Which solvable potential comes closest to the Lorentzian-screened Coulomb potential?

In the continuum in three dimensions, H = −½∇² + V(r) in atomic units, with V(r) = −1/(r(1 + 0.5r²)). With n radial nodes, bound the level (n = 0, ℓ = 0) by pointwise comparison with solvable potentials. Errors, in brackets, are relative to the binding energy.

Bounds are rounded outwards (lower ones down, upper ones up). Errors and the gap come from the printed numbers.

Let U be V plus the centrifugal term. If U − W ≥ c everywhere, min–max puts each level above c plus W's level, and U − W ≤ c puts it below. Each c is proved in interval arithmetic, for rounded parameters. Only some of the forms tried are listed. On each side the last is the best, leaving aside any that barely improves on a simpler one. Errors are measured from the middle of the node count's interval.

For n = 0, ℓ = 0, U = −1/(r(1 + 0.5r²)), and a validated node count gives −0.1963 < E < −0.1962.
- The Eckart form, W = ½[s(s − 1)α²/sinh²(αr) − bα coth(αr)], has the level ½[−b²/(2n + 2s)² − α²(n + s)²] if b > 2α(n + s)². With α = 0.53, s = 1 and b = 2.36: W = −0.6254 coth(0.53r) and U − W ≥ 0.6146, tightest at r ≈ 0.74 and 4.1. Adding ½[−(2.36/2)² − 0.53²] ≈ −0.8367 gives E ≥ −0.223 (14%).
- The Coulomb form, W = ½[s(s − 1)/r² − b/r], has the level ½[−b²/(2n + 2s)²]. With s = 1 and b = 2: W = −1/r and U − W ≤ 0.3536, tightest at r ≈ 1.4. Adding ½[−(2/2)²] ≈ −0.5000 gives E ≤ −0.146 (26%).
- Kratzer, with s = 1.01 and b = 2.16: W = 0.00505/r² − 1.08/r and U − W ≤ 0.4121, tightest at r ≈ 1.2. Adding ½[−(2.16/2.02)²] ≈ −0.5717 gives E ≤ −0.159 (19%).
- Eckart, with α = 0.55, s = 1.05 and b = 2.47: W = 0.007940625/sinh²(0.55r) − 0.67925 coth(0.55r) and U − W ≤ 0.6795, tightest at r ≈ 1.6 and ∞. Adding ½[−(2.47/2.1)² − 0.5775²] ≈ −0.85847 gives E ≤ −0.178 (9.3%).
The gap is 23%. This is how far the two best curves lie from U:
r | 0.28 | 0.65 | 1.3 | 2.5 | 4.2
probability inside r | 2% | 15% | 48% | 85% | 98%
Eckart, below | 0.1939 | 0.0019 | 0.0154 | 0.0089 | 0.0013
Eckart, above | 0.0029 | 0.0289 | 0.0029 | 0.0068 | 0.0113